Solvable potentials from below for a Coulomb-plus-linear potential in three dimensions

(a) A particle in three dimensions has H = −∇² + V with V = r − 16/r (ħ²/2m = 1). E₀ < E₁ < … are its levels among radial states. Bound the first levels from below, each by its own solvable potential, and enclose the spacing E₁ − E₀.
(b) As in (a), with V = 9r − 16/r.

Bounds are rounded outwards (lower ones down, upper ones up). Percentages and bounds on E₁ − E₀ come from the rounded numbers as printed.

(a) Here ∇²ψ = ψ″ + 2ψ′/r, with weight r².

By the min–max principle, V ≥ V₀ + C everywhere puts each level at least C above the matching level of V₀. The best V₀ can differ for each n.

Level n = 0. The Coulomb potential V₀ = −801/(50r) has levels eₙ = −641601/(10000(n + 1)²). Since
  r(V − V₀ − 7/25) = r² − 7r/25 + 1/50 = (r − 7/50)² + 1/2500 ≥ 0
min–max gives E₀ ≥ −641601/10000 + 7/25 = −638801/10000.

Level n = 1. The Coulomb potential V₀ = −65/(4r) has levels eₙ = −4225/(64(n + 1)²). Since
  r(V − V₀ − 1) = r² − r + 1/4 = (r − 1/2)² ≥ 0
min–max gives E₁ ≥ −4225/256 + 1 = −3969/256.

Level n = 2. The Coulomb potential V₀ = −17/r has levels eₙ = −289/(4(n + 1)²). Since
  r(V − V₀ − 2) = r² − 2r + 1 = (r − 1)² ≥ 0
min–max gives E₂ ≥ −289/36 + 2 = −217/36.

Upper bounds. The eigenvalues of H on any two-dimensional subspace, its Ritz values, lie above E₀ and E₁ in turn. Take φ = e^(−4r) and the orthogonal χ = (r − 3/8)φ. Matrix elements are taken as (g, Hh) = ∫(g′h′ + Vgh). Averaging over the normalized φ², ⟨rⁿ⁺¹⟩/⟨rⁿ⟩ = (n + 3)/8, so ⟨1/r⟩ = 4, ⟨r⟩ = 3/8, ⟨r²⟩ = 3/16 and ⟨r³⟩ = 15/128. Then
  (φ, Hφ) = ⟨r + 16 − 16/r⟩ = 3/8 + 16 − 64 = −381/8
  (φ, Hχ) = ⟨r² + 125r/8 − 26 + 6/r⟩ = 3/16 + 375/64 − 26 + 24 = 259/64
  (χ, Hχ) = ⟨r³ + 61r²/4 − 2295r/64 + 73/4 − 9/(4r)⟩ = 15/128 + 183/64 − 6885/512 + 73/4 − 9 = −625/512
  ‖χ‖² = ⟨r² − 3r/4 + 9/64⟩ = 3/16 − 9/32 + 9/64 = 3/64
The Ritz values solve (E + 381/8)(E + 625/24) = 67081/192, so E₀ ≤ −701/12 < −58.416 and E₁ ≤ −61/4 = −15.25.

So −63.881 ≤ E₀ ≤ −58.416 and −15.504 ≤ E₁ ≤ −15.250, which gives 42.912 ≤ E₁ − E₀ ≤ 48.631. Numerically (not certified) the levels are −63.8127, −15.2577 and −5.4939, so the lower bounds −63.881, −15.504 and −6.028 miss by 0.14%, 0.51% and 1.1% of the first spacing.

(b) Level n = 0. The Coulomb potential V₀ = −81/(5r) has levels eₙ = −6561/(100(n + 1)²). Since
  r(V − V₀ − 8/3) = 9r² − 8r/3 + 1/5 = 9(r − 4/27)² + 1/405 ≥ 0
min–max gives E₀ ≥ −6561/100 + 8/3 = −18883/300.

Level n = 1. The Coulomb potential V₀ = −196/(11r) has levels eₙ = −9604/(121(n + 1)²). Since
  r(V − V₀ − 8) = 9r² − 8r + 20/11 = 9(r − 4/9)² + 4/99 ≥ 0
min–max gives E₁ ≥ −2401/121 + 8 = −1433/121.

Level n = 2. The Coulomb potential V₀ = −22/r has levels eₙ = −121/(n + 1)². Since
  r(V − V₀ − 44/3) = 9r² − 44r/3 + 6 = 9(r − 22/27)² + 2/81 ≥ 0
min–max gives E₂ ≥ −121/9 + 44/3 = 11/9.

Upper bounds. Take φ = e^(−9r/2) and the orthogonal χ = (r − 1/3)φ. Averaging over the normalized φ², ⟨rⁿ⁺¹⟩/⟨rⁿ⟩ = (n + 3)/9, so ⟨1/r⟩ = 9/2, ⟨r⟩ = 1/3, ⟨r²⟩ = 4/27 and ⟨r³⟩ = 20/243. Then
  (φ, Hφ) = ⟨9r + 81/4 − 16/r⟩ = 3 + 81/4 − 72 = −195/4
  (φ, Hχ) = ⟨9r² + 69r/4 − 109/4 + 16/(3r)⟩ = 4/3 + 23/4 − 109/4 + 24 = 23/6
  (χ, Hχ) = ⟨9r³ + 57r²/4 − 75r/2 + 203/12 − 16/(9r)⟩ = 20/27 + 19/9 − 25/2 + 203/12 − 8 = −79/108
  ‖χ‖² = ⟨r² − 2r/3 + 1/9⟩ = 4/27 − 2/9 + 1/9 = 1/27
The Ritz values solve (E + 195/4)(E + 79/4) = 1587/4, so E₀ ≤ −137/4 − √((29/2)² + 1587/4) = −137/4 − √607 < −58.8 and E₁ ≤ −137/4 + √((29/2)² + 1587/4) = √607 − 137/4 < −9.6.

So −63.0 ≤ E₀ ≤ −58.8 and −11.9 ≤ E₁ ≤ −9.6, which gives 46.9 ≤ E₁ − E₀ ≤ 53.4. Numerically (not certified) the levels are −62.33, −9.73 and 5.13, so the lower bounds −63.0, −11.9 and 1.2 miss by 1.3%, 4.1% and 7.5% of the first spacing.